Casimir bounds for Cu₇ as a 7-site fragment of the face-centred cubic lattice

All 7 sites are Cu²⁺ (s = 1/2). H = Σ J Sᵢ·Sⱼ over 11 bonds (model values, cm⁻¹):
J = 10 on 1–2, 2–3, 2–5, 2–6, 3–4, 3–5, 3–6, 4–6, 5–6, 5–7, 6–7
Bound E₀, the lowest of its 128 energies, by splitting H into solvable pieces.

Bounds are rounded outwards (lower ones down, upper ones up). Gaps, the slack and its shares come from the printed numbers.

If H is a sum of pieces, E₀ is at least the sum of their lowest eigenvalues. S(A) sums the spins on the sites A, so S(A)² = Σ s(s+1) + 2Σ Sᵢ·Sⱼ. Two such spins of sizes a and b, coupled to c (written a ⊗ b → c), have S(A)·S(B) = [c(c+1) − a(a+1) − b(b+1)]/2. Images are under (3 5)(4 7).

Minimizing each bond, E₀ ≥ −11×10×(1/2)×(1/2 + 1) = −82.5. That would need S₆·S(2,3,4,5,7) = −5×0.75 = −3.75, below its minimum −1.75.

A star is a site with some of its neighbours. A linear program shares the couplings among stars:
  10 S₂·S(1,3,5,6) ≥ −10×(1/2)×(2 + 1) = −15
  5 S₆·S(3,4,5,7) ≥ −5×(1/2)×(2 + 1) = −7.5
  5 S₃·S(4,5,6) ≥ −5×(1/2)×(3/2 + 1) = −6.25; likewise S₅·S(3,6,7)
  5 S₄·S(3,6) ≥ −5×(1/2)×(1 + 1) = −5; likewise S₇·S(5,6)
Pairs in several pieces get their full J: 2×5 = 10 on 3–4, 3–5, 3–6, 4–6 (and pairs equivalent by symmetry). So E₀ ≥ −15 − 7.5 − 2×6.25 − 2×5 = −45. No weights do better: ⟨Sᵢ·Sⱼ⟩ = −0.75 on 1–2; −0.25 on 2–3, 2–5, 2–6, 3–6, 5–6; −0.5 on 3–4, 3–5, 4–6, 5–7, 6–7 obeys all such inequalities at this energy. But it makes S(3,4,6)² = 2.25 + 2×(−2×0.5 − 0.25) = −0.25, below its minimum 0.75.

Adding triangles and tetrahedra:
  10 S₂·S(1,6) ≥ −10×(1/2)×(1 + 1) = −10
  5 S(2,3,5)² ≥ 5×(1/2)×(3/2) = 3.75
  5 S(3,4,6)² ≥ 5×(1/2)×(3/2) = 3.75; likewise S(5,6,7)²
Subtract the squares' s(s+1) terms, 45×0.75 = 33.75. So E₀ ≥ −10 + 3.75 + 2×3.75 − 33.75 = −32.5. Bicliques such as S(3,6)·S(2,4,5) gain nothing.

S(A)², S(B)² and S(A)·S(B) commute, so mixed pieces are solvable too, bonded or not:
  10 S₂·S(1,3,5,6) + (5/4) S(1,3,5,6)² is least at 1/2 ⊗ 2 → 3/2: 10×(−3/2) + (5/4)×6 = −15/2
  (10/3) S(3…7)² ≥ (10/3)×(1/2)×(3/2) = 5/2
  −(5/2) S₁·S(3,5,6) + (5/12) S(3,5,6)² is least at 1/2 ⊗ 3/2 → 2: −(5/2)×(3/4) + (5/12)×(15/4) = −5/16
  (2/3) S(3,7)·S(4,6) − (2/3) S(3,7)² + (2/3) S(4,6)² is least at 1 ⊗ 1 → 0: (2/3)×(−2) − (2/3)×2 + (2/3)×2 = −4/3 [2 images]
  −(4/3) S₃·S(6,7) + (1/3) S(6,7)² is least at 1/2 ⊗ 1 → 3/2: −(4/3)×(1/2) + (1/3)×2 = 0 [2 images]
  (1/3) S(3,4,6)² ≥ (1/3)×(1/2)×(3/2) = 1/4; likewise S(5,6,7)²
  −4 S₄·S(5,7) + S(5,7)² is least at 1/2 ⊗ 1 → 3/2: −4×(1/2) + 2 = 0 [2 images]
Pairs in several pieces get their full J: 5/2 − 5/2 = 0 on 1–3, 1–6; 20/3 + 2 + 2×2/3 = 10 on 3–4; 20/3 + 5/2 + 5/6 = 10 on 3–5; 20/3 + 5/2 + 5/6 + 2×2/3 − 4/3 = 10 on 3–6; 20/3 − 2×4/3 − 4 = 0 on 3–7; 20/3 + 4/3 + 3×2/3 = 10 on 4–6; 20/3 + 2×2/3 − 2×4 = 0 on 4–7 (and pairs equivalent by symmetry). Subtract the squares' s(s+1) terms, (121/4)×(3/4) = 363/16. So E₀ ≥ −15/2 + 5/2 − 5/16 − 2×4/3 + 2×1/4 − 363/16 = −181/6.

Any state's mean energy bounds E₀ from above. A collinear state with 2, 4, 5 down frustrates 2–5, 3–6, 6–7 and gives −8×2.5 + 3×2.5 = −12.5. In a coupled state Sᵢ acts as gᵢS(A) (projection theorem), with g = 1 at first. Joining A to B adds the energy K times the product S(A)·S(B), where K = Σ J gᵢgⱼ over the bonds between them:
  Align S(5,6) to 1: g = 1/2, inner bonds 10×0.25 = 2.5.
  S₃ with S₄, 1/2 ⊗ 1/2 → 0: product (0 − 0.75 − 0.75)/2 = −0.75, K = 10, energy −7.5.
  S(5,6) with S₇, 1 ⊗ 1/2 → 1/2: product (0.75 − 2 − 0.75)/2 = −1, K = 2×10×(1/2) = 10, energy −10; g scales by (2 − 1)/0.75 = 4/3 and −1/3.
  S₁ with S(5,6,7), 1/2 ⊗ 1/2 → 1: product (2 − 0.75 − 0.75)/2 = 0.25, K = 0, energy 0; g scales by 1/2 and 1/2.
  S(1,5,6,7) with S₂, 1 ⊗ 1/2 → 1/2: product (0.75 − 2 − 0.75)/2 = −1, K = 10×(1/2) + 2×10×(1/3) = 35/3, energy −35/3.
So E₀ ≤ 2.5 − 7.5 − 10 − 35/3 = −80/3, with S = 1/2 carried by S(1,2,5,6,7).

method | certified E₀ | relative gap to −28.145
11 bonds | ≥ −82.500 | 193%
+ 61 stars | ≥ −45.000 | 60%
+ 7 triangles and tetrahedra | ≥ −32.500 | 15%
+ 9 bicliques | ≥ −32.500 | 15%
11 pieces as above | ≥ −30.167 | 7.2%
SDP, ⟨O†O⟩ ≥ 0 for O linear in the spins (13 moments, <0.1 s) | ≥ −45.339 | 61%
SDP, O quadratic (70 moments, <0.1 s) | ≥ −29.227 | 3.8%
collinear | ≤ −12.500 | 56%
coupled | ≤ −26.666 | 5.3%
diagonalization (blocks ≤ 14, <0.1 s) | −28.146 to −28.145 | 0

Uncertified ⟨Sᵢ·Sⱼ⟩, averaged over images, in the ground state (coupled state in brackets): −0.406 (−0.500) on 1–2, −0.224 (−0.167) on 2–3, −0.440 (−0.333) on 2–6, −0.641 (−0.625) on 3–4, −0.077 (0.000) on 3–5, 0.162 (0.125) on 3–6, −0.244 (−0.250) on 4–6. The last split's slack, −28.145 + 30.167 = 2.022, divides among its pieces by how far their means in that state (from unrounded correlations) exceed their minima:
piece | mean | minimum | share with images
(2/3) S(3,7)·S(4,6) − (2/3) S(3,7)² + (2/3) S(4,6)² | −0.935 | −4/3 | 39%
−4 S₄·S(5,7) + S(5,7)² | 0.297 | 0 | 29%
−2.5 S₁·S(3,5,6) + (5/12) S(3,5,6)² | 0.01 | −0.3125 | 16%
(10/3) S(3…7)² | 2.61 | 2.5 | 5%
−(4/3) S₃·S(6,7) + (1/3) S(6,7)² | 0.044 | 0 | 4%
10 S₂·S(1,3,5,6) + 1.25 S(1,3,5,6)² | −7.434 | −7.5 | 3%
(1/3) S(3,4,6)² | 0.269 | 0.25 | 2%
Rounding makes the shares total 98%.

Diagonalization finds S = 1/2 for the ground state. It puts other total spins, led by 3/2, above −19.929, so at least 8.216 cm⁻¹ higher.